Classical Heisenberg spins on the ruby lattice, with J₁ and J₂

The infinite ruby lattice has sites (−1,−1), (2,−1), (1,1), (3,1), (−1,2), (1,3), repeated with periods (5,0) and (0,5), with metric R² = x² + xy + y². Each site has a classical unit vector S in three dimensions, and H = Σ J Sᵢ·Sⱼ, counting each pair once, with couplings labelled by symmetry class.

class | R² | example | pairs per site
1 | 3 | (2,−1) to (1,1) | 1
2 | 4 | (1,1) to (3,1) | 1

Bound the ground-state energy per site, E₀, for (J₁, J₂) = (−4, 3), (4, 1), (5, 2) and (−10, 7).

The Luttinger–Tisza method relaxes |S| = 1 on every site to ⟨|S|²⟩ = 1 on average. The energy is then a quadratic form in Fourier modes, so E₀ ≥ min λ(k), where λ is the lowest eigenvalue of Λ = ½ Σ J e^(ik·r), summed over the separations r from one sublattice to another. Here k·r = ux + vy, and the sublattices are those of (1,1), (1,3), (3,1), (2,−1), (−1,2) and (−1,−1). The nonzero upper entries are
Λ₁₂ = Λ₅₆ = (1/2)J₂ e^(2iv)
Λ₁₃ = Λ₄₆ = (1/2)J₂ e^(2iu)
Λ₁₄ = Λ₃₆ = (1/2)J₁ e^(i(u−2v))
Λ₁₅ = Λ₂₆ = (1/2)J₁ e^(i(−2u+v))
Λ₂₃ = Λ₄₅ = (1/2)J₂ e^(i(2u−2v))
Λ₂₄ = Λ₃₅ = (1/2)J₁ e^(i(u+v))

Symmetric points of the zone, with some exact eigenvalues, are:
k₁ = (0°, 0°): (−J₁ − J₂)/2 (×2), (J₁ − J₂)/2 (×2), J₂ − J₁, J₁ + J₂
k₂ = (36°, 0°): (−J₁ − J₂)/2, (J₁ − J₂)/2, and four more
k₃ = (−24°, 24°): (−2J₁ − J₂)/2, (2J₁ − J₂)/2, and four more

For (−4, 3), in terms of each class's mean C = ⟨Sᵢ·Sⱼ⟩, the energy per site is E = −4C₁ + 3C₂ ≥ −7. A squared sum of the spins a, b, c, … of a cluster is never negative, and averaging it over the cluster's symmetry images constrains these means. Brackets give the classes of its pairs.
On the equilateral triangle a (1,1), b (3,1), c (1,3) [all pairs in class 2], ⟨|a + b + c|²⟩ = 3 + 6C₂, so L₁ = 1 + 2C₂ ≥ 0. So E + 11/2 = (3/2)L₁ + 4(1 − C₁) ≥ 0.
In floating point, λ = −7/2, −5.2061, −11/2 at the symmetric points. The least found is −11/2, at k₃.
Coplanar spins at azimuth k·r + φ on the site at r (one φ for each sublattice), with k = (24°, −24°), φ = (0°, −72°, 72°, −72°, 72°, 0°), all at polar angle 90° (as whenever none is given), have C = (1, −1/2) and E = −11/2. So E₀ = −11/2. Relative to the size of the upper bound, the gaps were 27% (bonds) and 0 (squares). The lower bound used only ⟨|S|²⟩ = 1, so it holds for every mode. The uniform mode has eigenvalue −1, so at magnetization M, E ≥ −11/2 + (9/2)M², and a field h ≥ 9, which adds −hM, saturates the spins.

For (4, 1), E = 4C₁ + C₂ ≥ −5. Better, E + 9/2 = (1/2)L₁ + 4(1 + C₁) ≥ 0.
Here λ = −3, −4.3642, −9/2 at the symmetric points. The least found is −9/2, at k₃.
Coplanar spins with k = (48°, 24°), φ = (0°, 72°, 144°, 180°, −108°, −36°) have C = (−1, −1/2) and E = −9/2. So E₀ = −9/2. The gaps were 11% (bonds) and 0 (squares).

For (5, 2), E = 5C₁ + 2C₂ ≥ −7. Better, E + 6 = L₁ + 5(1 + C₁) ≥ 0.
Here λ = −7/2, −5.7562, −6 at the symmetric points. The least found is −6, at k₃.
Coplanar spins with k = (48°, 24°), φ = (0°, 72°, 144°, 180°, −108°, −36°) have C = (−1, −1/2) and E = −6. So E₀ = −6. The gaps were 17% (bonds) and 0 (squares).

For (−10, 7), E = −10C₁ + 7C₂ ≥ −17. Better, E + 27/2 = (7/2)L₁ + 10(1 − C₁) ≥ 0.
Here λ = −17/2, −12.7942, −27/2 at the symmetric points. The least found is −27/2, at k₃.
Coplanar spins with k = (48°, −48°), φ = (0°, −144°, 144°, −144°, 144°, 0°) have C = (1, −1/2) and E = −27/2. So E₀ = −27/2. The gaps were 26% (bonds) and 0 (squares).